23 particles with the Gaussian core exp(−4r²) in a periodic 3D cell

23 identical classical particles lie in a periodic cell of volume 23, which is a 1 : 1 : √2 box. They and their images interact by v(r) = exp(−4r²). Enclose e₀, the least value of the energy per particle e.

Bounds, including those on the frustration, are rounded outwards (lower ones down, upper ones up). Gaps come from the printed bounds.

The edges are 2.534, 2.534, 3.583, and the wave exp(2πik·x) with indices (n₁ n₂ n₃) has k² = q/12.838, where q = 2n₁² + 2n₂² + n₃². Take Ewald's split v = s + w with s = v and w = 0, as this Gaussian is narrow, and let a hat denote the Fourier transform. Then e = b + ½ Σ s(r) + ½ Σ m ŵ(k). The first sum is over a particle's partners and images, averaged over particles, and the second over k ≠ 0, with m = |Σ exp(2πik·x)|²/529. The constant is b = [ŵ(0) − w(0)]/2 = 0. Both sums are nonnegative, so e₀ ≥ 0.

A Bravais lattice fits if its reciprocal basis has integer indices with determinant ±23. The best found are:
basis | q | first three r (partners) | ½ Σ s | e, at most
(1 −1 −3) (1 2 −2) (2 −1 2) | 13, 14, 14 | 1.004 (2), 1.045 (2), 1.051 (2) | 0.048411 | 0.04842
(1 0 3) (2 −1 −2) (2 2 −1) | 11, 14, 17 | 0.954 (2), 1.062 (2), 1.102 (2) | 0.05391 | 0.0540
(1 2 1) (2 −1 −2) (0 2 −3) | 11, 14, 17 | 0.954 (2), 0.991 (2), 1.192 (2) | 0.055804 | 0.0559
(1 0 3) (1 2 −2) (2 −1 −3) | 11, 14, 19 | 0.915 (2), 1.057 (2), 1.181 (4) | 0.0571 | 0.0571
The best of 304 numerical descents is lower by 0.00645. A particle's nearest partners average 2.17 at 1.06–1.07, 4.35 at 1.08–1.10, 1.04 at 1.12, 1.39 at 1.13–1.14, 0.7 at 1.18 and 0.17 at 1.22, and its verified energy gives e₀ ≤ 0.04197.

Following Delsarte and Yudin, move a function g(x) = Σ g_k cos(2πk·x)/23 from the first sum to the second. Both stay nonnegative if g lies below s summed over images and g_k ≥ −ŵ(k), and the bound rises by [g₀ − g(0)]/2. Linear programs find g, and Taylor bounds on boxes prove the inequality. Gaps are relative to the 0.0420 between b and the upper bound. The relaxed (dual) optimum can give an unused wave an impossible m ≤ −0.002, and the first with k² < 5.5 is named.
q up to | waves | lower bound | gap | violated | seconds
4 | 20 | 0.0041 | 90% | m(1 1 1) = −0.50 | 0.4
9 | 58 | 0.03216 | 23% | m(2 1 0) = −0.29 | 0.6
14 | 122 | 0.03705 | 12% | m(2 2 0) = −0.13 | 0.6
30 | 358 | 0.03878 | 7.6% | m(2 2 4) = −0.057 | 1.3
46 | 672 | 0.03918 | 6.6% | m(0 0 7) = −0.12 | 3.9
62 | 1054 | 0.03921 | 6.6% | m(0 0 8) = −0.074 | 6.3
So 0.03921 ≤ e₀ ≤ 0.04197.

Some waves of the best certificate, with m averaged over those related by symmetry (uncertified; 0 means zero within the solvers' tolerance):
indices | number | q | k | g_k | m, relaxed | m, trial
(0 0 1) | 2 | 1 | 0.279 | 0.196 | 0 | 0.0002
(1 0 0) | 4 | 2 | 0.395 | 0.148 | 0 | 6×10⁻⁵
(1 0 1) | 8 | 3 | 0.483 | 0.110 | 0 | 0.00035
(1 1 1) | 8 | 5 | 0.624 | 0.0576 | 0 | 0.0014
(0 0 3) | 2 | 9 | 0.837 | 0.0157 | 0 | 0.0031
(2 0 1) | 8 | 9 | 0.837 | 0.0108 | 0 | 0.0023
(2 1 0) | 8 | 10 | 0.883 | 0.00530 | 0 | 0.0059
(1 0 3) | 8 | 11 | 0.926 | 0.00422 | 0 | 0.0047
(2 1 1) | 16 | 11 | 0.926 | 0.0023 | 0 | 0.013
(2 0 2) | 8 | 12 | 0.967 | 0.0010 | 0 | 0.011
(1 1 3) | 8 | 13 | 1.006 | 0.00033 | 0 | 0.0053
(2 1 2) | 16 | 14 | 1.044 | 0 | 0.16 | 0.0014
(0 0 4) | 2 | 16 | 1.116 | 0 | 0.25 | 0.0047
(2 2 0) | 4 | 16 | 1.116 | 0 | 0.42 | 0.92
(2 0 3) | 8 | 17 | 1.151 | 0 | 0.39 | 0.91
(2 2 1) | 8 | 17 | 1.151 | 0 | 0.072 | 0.00054
(1 0 4) | 8 | 18 | 1.184 | 0 | 0.12 | 0.038
(3 0 0) | 4 | 18 | 1.184 | 0 | 0.035 | 0.021
(2 1 3) | 16 | 19 | 1.217 | 0 | 0.036 | 3×10⁻⁶
(3 0 1) | 8 | 19 | 1.217 | 0 | 0.20 | 0.044
(1 1 4) | 8 | 20 | 1.248 | 0 | 0.021 | 0.00062
Over all waves, and from unrounded values, the trial's ½ Σ (ŵ + g_k) m is 73% of the gap, with 12% from (1 1 1), and its pairs' s − g is the rest.

The infinite fcc crystal has e = 0.038984. This cell provably frustrates it, by between 0.00022 and 0.0030 per particle.